Comparing nine minima of two electrons on four charges 2/3

Two electrons move in the continuum around fixed charges 2/3, 2/3, 2/3 and 2/3. In atomic units Ĥ has their kinetic energy and all Coulomb energies, including C/R among the centres. E(R) is the lowest level of the symmetry named:
(a) X(1), X(2), X(3) and X(4) form a regular tetrahedron of edge R: ¹A₁ of Td
(b) X(1), X(2), X(3) and X(4) go round a rhombus of side R, whose angle at X(1) is 60°: ¹Ag of D2h
(c) X(1), X(2), X(3) and X(4) go round a rhombus of side R, whose angle at X(1) is 75°: ¹Ag of D2h
(d) X(2), X(3) and X(4) are each a distance R from X(1), in three perpendicular directions: ¹A₁ of C3v
(e) X(2), X(3) and X(4) form an equilateral triangle of side R, and X(1) is 3R/2 from each of them: ¹A₁ of C3v
(f) X(2), X(3) and X(4) are each a distance R from X(1), with X(2) and X(3) opposite and X(4) at right angles to them: ¹A₁ of C2v
(g) X(1), X(2) and X(3) form an equilateral triangle of side R, and X(4) is a distance R beyond X(3), on the line from the triangle's centre: ¹A₁ of C2v
(h) X(1), X(2) and X(3) form an equilateral triangle of side R, and X(4) is a distance 2R beyond X(3), on the line from the triangle's centre: ¹A₁ of C2v
(i) X(1), X(2), X(3) and X(4) form a chain with bonds R, bond angles of 120° and a dihedral angle of 0°: ¹A₁ of C2v
How do their minima over R compare?

Bounds are rounded outwards (lower ones down, upper ones up). Differences between minima and their percentages come from the printed bounds.

At sizes chosen from an uncertified scan of each curve, correlated Gaussians give upper bounds. Lower bounds come from Bazley's projection of the repulsion, or from Temple's inequality weighted by the inverse kinetic energy, with Bazley's bound on the next level of the same symmetry. Near each minimum:

curve | C | enclosures of E at sizes R
(a) | 6·(4/9)/1 ≈ 2.667 | [−0.84890395, −0.84889952] at 1.897, [−0.84891526, −0.84890989] at 1.91, [−0.84890421, −0.84890046] at 1.916
(b) | 5·(4/9)/1 + (4/9)/1.732 ≈ 2.479 | [−0.82370729, −0.82370614] at 1.842, [−0.82370935, −0.82370813] at 1.85, [−0.82370687, −0.82370547] at 1.8525
(c) | 4·(4/9)/1 + (4/9)/1.218 + (4/9)/1.587 ≈ 2.423 | [−0.82274709, −0.82274532] at 1.7855, [−0.82274933, −0.82274787] at 1.79, [−0.82274702, −0.82274559] at 1.794
(d) | 3·(4/9)/1 + 3·(4/9)/1.414 ≈ 2.276 | [−0.83121305, −0.83120566] at 1.668, [−0.83122408, −0.83121713] at 1.68, [−0.83121066, −0.83120328] at 1.687
(e) | 3·(4/9)/1 + 3·(4/9)/1.5 ≈ 2.222 | [−0.8290089, −0.8289986] at 1.645, [−0.82902645, −0.82901689] at 1.66, [−0.8290083, −0.8289978] at 1.668
(f) | 3·(4/9)/1 + 2·(4/9)/1.414 + (4/9)/2 ≈ 2.184 | [−0.81256683, −0.81255919] at 1.658, [−0.81257859, −0.81257183] at 1.67, [−0.81256739, −0.81255955] at 1.677
(g) | 4·(4/9)/1 + 2·(4/9)/1.932 ≈ 2.238 | [−0.7986717, −0.7986611] at 1.75, [−0.79868825, −0.79867891] at 1.76, [−0.79867073, −0.79866156] at 1.774
(h) | 3·(4/9)/1 + (4/9)/2 + 2·(4/9)/2.909 ≈ 1.861 | [−0.77990925, −0.77989954] at 1.648, [−0.7799286, −0.7799177] at 1.66, [−0.7799074, −0.7798967] at 1.673
(i) | 3·(4/9)/1 + 2·(4/9)/1.732 + (4/9)/2 ≈ 2.069 | [−0.78223458, −0.78222831] at 1.636, [−0.78224298, −0.78223757] at 1.65, [−0.78223402, −0.78222811] at 1.655

Scaling lengths by R turns R²Ĥ into a kinetic energy plus R times a fixed potential, so R²E is concave and lies above its chords. The chords through those sizes bound the minimum, and chords through further ones, which are not listed, show that E is higher in the rest of the range given. Where that range is open at one end or both, bounds without the electrons' repulsion cover what remains.

curve | sizes solved | range | R at the minimum | minimum | above (a)
(a) | 11 | all R | 1.897 to 1.916 | [−0.8489204, −0.84890989] | —
(b) | 13 | all R | 1.842 to 1.8525 | [−0.8237123, −0.82370813] | [0.02519759, 0.02521227] (±0.029%)
(c) | 13 | all R | 1.7855 to 1.794 | [−0.8227498, −0.82274787] | [0.02616009, 0.02617253] (±0.024%)
(d) | 12 | all R | 1.668 to 1.687 | [−0.8312300, −0.83121713] | [0.01767989, 0.01770327] (±0.066%)
(e) | 11 | all R | 1.645 to 1.668 | [−0.8290360, −0.82901689] | [0.01987389, 0.01990351] (±0.074%)
(f) | 12 | all R | 1.658 to 1.677 | [−0.8125842, −0.81257183] | [0.03632569, 0.03634857] (±0.031%)
(g) | 11 | all R | 1.75 to 1.774 | [−0.7986936, −0.79867891] | [0.05021629, 0.05024149] (±0.025%)
(h) | 12 | all R | 1.648 to 1.673 | [−0.779933, −0.7799177] | [0.06897689, 0.0690027] (±0.019%)
(i) | 13 | all R | 1.636 to 1.655 | [−0.7822534, −0.78223757] | [0.06665649, 0.06668283] (±0.020%)

The minima are ordered (a) < (d) < (e) < (b) < (c) < (f) < (g) < (i) < (h). At R = 1.91, (a) is at least 0.01767989 below each of the others anywhere in its range. Nothing is proved about other shapes.